Uncertainty principles compared for a linear-plus-quadratic potential in five dimensions

(a) A particle in five dimensions has H = −∇² + V with V = r²/4 − r (ħ²/2m = 1). E₀ is its lowest energy. Find which inequalities for the kinetic energy T bound E₀, and how well.
(b) E₀ is its lowest energy with angular momentum ℓ = 1. The rest is as in (a).
(c) E₀ is its lowest energy with angular momentum ℓ = 2. The rest is as in (a).

Bounds are rounded outwards (lower ones down, upper ones up). Gaps and percentages come from the rounded numbers as printed.

(a) The ground state has no node, so work among radial states. Here ∇²ψ = ψ″ + 4ψ′/r, with weight r⁴.

The radial field r^q has divergence (q + 4)r^(q − 1), so Cauchy–Schwarz gives 4T⟨r^(2q)⟩ ≥ (q + 4)²⟨r^(q − 1)⟩². The power means ⟨r^k⟩^(1/k) grow with k.

Hardy, q = −1. T ≥ (9/4)⟨1/r²⟩, so H ≥ U = r²/4 − r + 9/(4r²), and
  r²(U + 29/50) = r⁴/4 − r³ + 29r²/50 + 9/4 = (1/4)(r² − 2r − 7/5)² + (7/25)(r − 5/2)² + 1/100 ≥ 0
gives E₀ ≥ −29/50 = −0.58.

Coulomb, q = 0. With s = 1/⟨1/r⟩, T ≥ 4/s². But ⟨r⟩ ≥ s points the wrong way for −r, so the minimum of s²/4 − s + 4/s², about −0.3305, is not shown to be a bound.

Heisenberg, q = 1. With s = √⟨r²⟩, T ≥ 25/(4s²), while ⟨r²⟩ = s² and ⟨r⟩ ≤ s. So ⟨H⟩ ≥ F = s²/4 − s + 25/(4s²), and
  s²(F + 3/50) = s⁴/4 − s³ + 3s²/50 + 25/4 = s(s − 3)²(s/4 + 1/2) + (81/100)(s − 25/9)² ≥ 0
gives E₀ ≥ −3/50 = −0.06.

Upper bound. The mean energy of any trial state is at least E₀. The state ψ = e^(−a²r²/2) has ⟨rⁿ⁺²⟩/⟨rⁿ⟩ = (n + 5)/(2a²) and ⟨r⟩ = 8/(3√π·a), and kinetic energy 5a²/2. So ⟨H⟩ = 5a²/2 + 5/(8a²) − 8/(3√π·a), which has a minimum near a = 0.543, and a = 9/16 gives E₀ ≤ 405/512 + 160/81 − 128/(27√π) < 0.092.

So −0.060 ≤ E₀ ≤ 0.092, a gap of 14% of the zero-point energy (1.07). Numerically (uncertified) E₀ ≈ 0.0747. On the same scale the lower bounds −0.580 and −0.060 miss it by 61% and 13%, and the upper by 1.6%.

(b) Writing ψ = rYf(r), with Y a spherical harmonic, makes f a radial function in 7 dimensions, with ∇²f = f″ + 6f′/r and weight r⁶.

The radial field r^q has divergence (q + 6)r^(q − 1), so Cauchy–Schwarz gives 4T⟨r^(2q)⟩ ≥ (q + 6)²⟨r^(q − 1)⟩².

Hardy, q = −1. T ≥ (25/4)⟨1/r²⟩, so H ≥ U = r²/4 − r + 25/(4r²), and
  r²(U + 3/50) = r⁴/4 − r³ + 3r²/50 + 25/4 = r(r − 3)²(r/4 + 1/2) + (81/100)(r − 25/9)² ≥ 0
gives E₀ ≥ −3/50 = −0.06.

Coulomb, q = 0. With s = 1/⟨1/r⟩, T ≥ 9/s². But ⟨r⟩ ≥ s points the wrong way for −r, so the minimum of s²/4 − s + 9/s², about 0.2377, is not shown to be a bound.

Heisenberg, q = 1. With s = √⟨r²⟩, T ≥ 49/(4s²), while ⟨r²⟩ = s² and ⟨r⟩ ≤ s. So ⟨H⟩ ≥ F = s²/4 − s + 49/(4s²), and
  s²(F − 27/50) = s⁴/4 − s³ − 27s²/50 + 49/4 = (1/4)(s² − 2s − 13/3)² + (47/75)(s − 325/94)² + 109/1692 ≥ 0
gives E₀ ≥ 27/50 = 0.54.

Upper bound. The state f = e^(−a²r²/2) has ⟨rⁿ⁺²⟩/⟨rⁿ⟩ = (n + 7)/(2a²) and ⟨r⟩ = 16/(5√π·a), and kinetic energy 7a²/2. So ⟨H⟩ = 7a²/2 + 7/(8a²) − 16/(5√π·a), which has a minimum near a = 0.567, and a = 9/16 gives E₀ ≤ 567/512 + 224/81 − 256/(45√π) < 0.664.

So 0.540 ≤ E₀ ≤ 0.664, a gap of 7.5% of the height above the bottom of the well (1.66). Numerically (uncertified) E₀ ≈ 0.6552. On the same scale the lower bounds −0.060 and 0.540 miss it by 43% and 6.9%, and the upper by 0.53%.

(c) Writing ψ = r²Yf(r), with Y a spherical harmonic, makes f a radial function in 9 dimensions, with ∇²f = f″ + 8f′/r and weight r⁸.

The radial field r^q has divergence (q + 8)r^(q − 1), so Cauchy–Schwarz gives 4T⟨r^(2q)⟩ ≥ (q + 8)²⟨r^(q − 1)⟩².

Hardy, q = −1. T ≥ (49/4)⟨1/r²⟩, so H ≥ U = r²/4 − r + 49/(4r²), and
  r²(U − 8/15) = r⁴/4 − r³ − 8r²/15 + 49/4 = (1/4)(r² − 2r − 13/3)² + (19/30)(r − 65/19)² + 49/342 ≥ 0
gives E₀ ≥ 8/15 > 0.5333.

Coulomb, q = 0. With s = 1/⟨1/r⟩, T ≥ 16/s². But ⟨r⟩ ≥ s points the wrong way for −r, so the minimum of s²/4 − s + 16/s², about 0.8686, is not shown to be a bound.

Heisenberg, q = 1. With s = √⟨r²⟩, T ≥ 81/(4s²), while ⟨r²⟩ = s² and ⟨r⟩ ≤ s. So ⟨H⟩ ≥ F = s²/4 − s + 81/(4s²), and
  s²(F − 6/5) = s⁴/4 − s³ − 6s²/5 + 81/4 = (1/4)(s² − 2s − 6)² + (4/5)(s − 15/4)² ≥ 0
gives E₀ ≥ 6/5 = 1.2.

Upper bound. The state f = e^(−a²r²/2) has ⟨rⁿ⁺²⟩/⟨rⁿ⟩ = (n + 9)/(2a²) and ⟨r⟩ = 128/(35√π·a), and kinetic energy 9a²/2. So ⟨H⟩ = 9a²/2 + 9/(8a²) − 128/(35√π·a), which has a minimum near a = 0.584, and a = 7/12 gives E₀ ≤ 49/32 + 162/49 − 1536/(245√π) < 1.3003.

So 1.2000 ≤ E₀ ≤ 1.3003, a gap of 4.4% of the height above the bottom of the well (2.29). Numerically (uncertified) E₀ ≈ 1.29460. On the same scale the lower bounds 0.5333 and 1.2000 miss it by 33% and 4.1%, and the upper by 0.25%.